One qubit and three modes with transverse and anisotropic coupling

With Pauli matrices X, Y, Z and untruncated oscillators a, b and c, in units of a's quantum,
H = 0.25Z + a†a + b†b + 1.5c†c + 0.8X(a + a†) + [(0.5X + 0.25iY)b† + h.c.] + 0.8X(c + c†).
Bound the ground energy E from below, by sums of squares and by constraints on the ground state's moments.

Bounds are rounded outwards (lower ones down, upper ones up). Gaps and percentages come from the printed numbers, unless stated otherwise.

H is real and commutes with Z(−1)^(a†a + b†b + c†c). A Ritz state with up to 12 quanta gives E ≤ −1.39977514, which is S ≈ 1.15 below the uncoupled level at −0.250. Dropping the squares A†A with A = 0.8X + a, A†A with A = 0.5X + 0.25iY + b and 1.5A†A with A = (8/15)X + c leaves −331/240 + 0.5Z, so E ≥ −1.8792, a gap of 0.42 S.

Any other squares A†A may be dropped too, if what remains acts on the qubit alone. Letting A combine a, a†, b, b†, c, c† and qubit operators of the same symmetry gives −1.5545, closing 68% of that gap. Further terms in A, the best pair first, with the runners-up in brackets:
Za and Za†: −1.4736, 85% closed (in their place, the pair with Zb would reach about −1.4843 and that with Zc −1.5011).
Zb and Zb†: −1.4501, 90% closed (in their place, the pair with Zc would reach about −1.4569).
Zc and Zc†: −1.4410, 91% closed.

Pruned and rounded, such a certificate is H = R + Σ Qᵢⱼvᵢ†vⱼ, with Q positive semidefinite and given by its lower triangle:
v = (X, iY, b, b†, c, c†, Za, Za†),
Q = [0.707; −0.125, 0.672; 0.417, 0.14, 0.962; 0.083, −0.11, 0, 0.038; 0.772, −0.045, −0.025, 0.038, 1.477; 0.028, −0.045, −0.038, 0.025, 0, 0.023; −0.043, 0.721, 0.039, −0.067, 0.034, 0.007, 0.946; −0.043, 0.079, 0.067, −0.039, −0.007, −0.034, 0, 0.054].
Expanding reproduces H's terms with oscillators, for example:
Xa: 0.721 + 0.079 = 0.8
Xb: 0.417 + 0.083 = 0.5
iYb: −0.14 − 0.11 = −0.25
Xc: 0.772 + 0.028 = 0.8
a†a: 0.946 + 0.054 = 1
b†b: 0.962 + 0.038 = 1
c†c: 1.477 + 0.023 = 1.5
iYa: 0.043 − 0.043 = 0
iYc: 0.045 − 0.045 = 0
bc: −0.038 + 0.038 = 0
What remains is R = −1.494, so E ≥ −1.494. This short version closes 80% of the first gap.

Allowing every A that is linear in the oscillators is the same as minimizing ⟨H⟩ over moments of degree 2 with all ⟨A†A⟩ ≥ 0, and gives −1.4410. An eigenstate also has ⟨[H, O]⟩ = 0, which that optimum violates. Of the most violated cases, these four gain most, with shares from unrounded bounds:
[H, Xa] = −0.8 − Xa + 0.5iYa − 0.5(Zab − Zb†a) has the mean 0.086. Imposed alone, it closes 14% of what is left.
[H, Xb] = −0.5 + 0.25Z − Xb + 0.5iYb − 0.5(Zb² − Zb†b) has the mean 0.061. Imposed alone, it closes 5.0% of what is left.
[H, Xc] = −0.8 − 1.5Xc + 0.5iYc − 0.5(Zbc − Zb†c) has the mean 0.061. Imposed alone, it closes 4.7% of what is left.
[H, iYa] = −0.8Z + 0.5Xa − iYa − 1.6(Za² + Za†a + Zac + Zc†a) − Zab − Zb†a has the mean 0.089. Imposed alone, it closes under 1% of what is left.
A ground state has ⟨O†[H, O]⟩ ≥ 0 as well, since O cannot lower its energy. The cases that limit the fourth moments are
O = a²: ⟨1.6Xa†²a + 2a†²a²⟩ ≤ 0.
O = ab: ⟨0.5Xa†b†a + 0.25iYa†b†a + 0.8Xa†b†b + 2a†b†ab⟩ ≤ 0.
O = ac: ⟨0.8(Xa†c†a + Xa†c†c) + 2.5a†c†ac⟩ ≤ 0.
O = b²: ⟨Xb†²b + 0.5iYb†²b + 2b†²b²⟩ ≤ 0.
O = bc: ⟨0.8Xb†c†b + 0.5Xb†c†c + 0.25iYb†c†c + 2.5b†c†bc⟩ ≤ 0.
O = c²: ⟨1.6Xc†²c + 3c†²c²⟩ ≤ 0.

In the table O runs over the products whose commutator fits the degree, and ⟨Oᵢ†[H, Oⱼ]⟩ is a positive matrix.
constraints | moments | lower bound | gap/S | time
degree 2: squares | 31 | −1.4410 | 0.036 | 20 ms
and [H, O] | 31 | −1.4239 | 0.021 | 20 ms
and O†[H, O] | 31 | −1.4239 | 0.021 | 30 ms
degree 4: squares alone | 219 | −1.4410 | 0.036 | 0.1 s
and O†[H, O] for O = a², ab, ac, b², bc, c² | 219 | −1.4047 | 0.0043 | 0.1 s
and [H, O] | 219 | −1.4014 | 0.0014 | 0.1 s
and O†[H, O] | 219 | −1.39977540 | 2.3e-7 | 0.3 s
Squares of degree 4 alone gain nothing, as their quartic terms cannot cancel. The solver's residuals are bounded with the ground state's ‖aᵏψ‖ ≤ 0.8ᵏ, ‖bᵏψ‖ ≤ 0.75ᵏ and ‖cᵏψ‖ ≤ (8/15)ᵏ, which follow from taking those powers for O. Maximizing ⟨H⟩ under the last row's constraints gives E ≤ −1.3973 with no trial state.

With ⟨H⟩ held below the Ritz bound, the sixth row encloses these moments of the equal mixture of ground states:
moment | first row's optimum (uncertified) | proved
⟨Z⟩ | −0.290 | [−0.254, −0.243]
⟨Xa⟩ | −0.728 | [−0.703, −0.697]
⟨Xb⟩ | −0.500 | [−0.470, −0.467]
⟨iYb⟩ | 0.148 | [0.114, 0.120]
⟨Xc⟩ | −0.498 | [−0.485, −0.482]
⟨a²⟩ | 0.582 | [0.557, 0.562]
⟨a†a⟩ | 0.537 | [0.499, 0.506]
⟨b†b⟩ | 0.252 | [0.221, 0.224]
⟨c†c⟩ | 0.251 | [0.237, 0.240]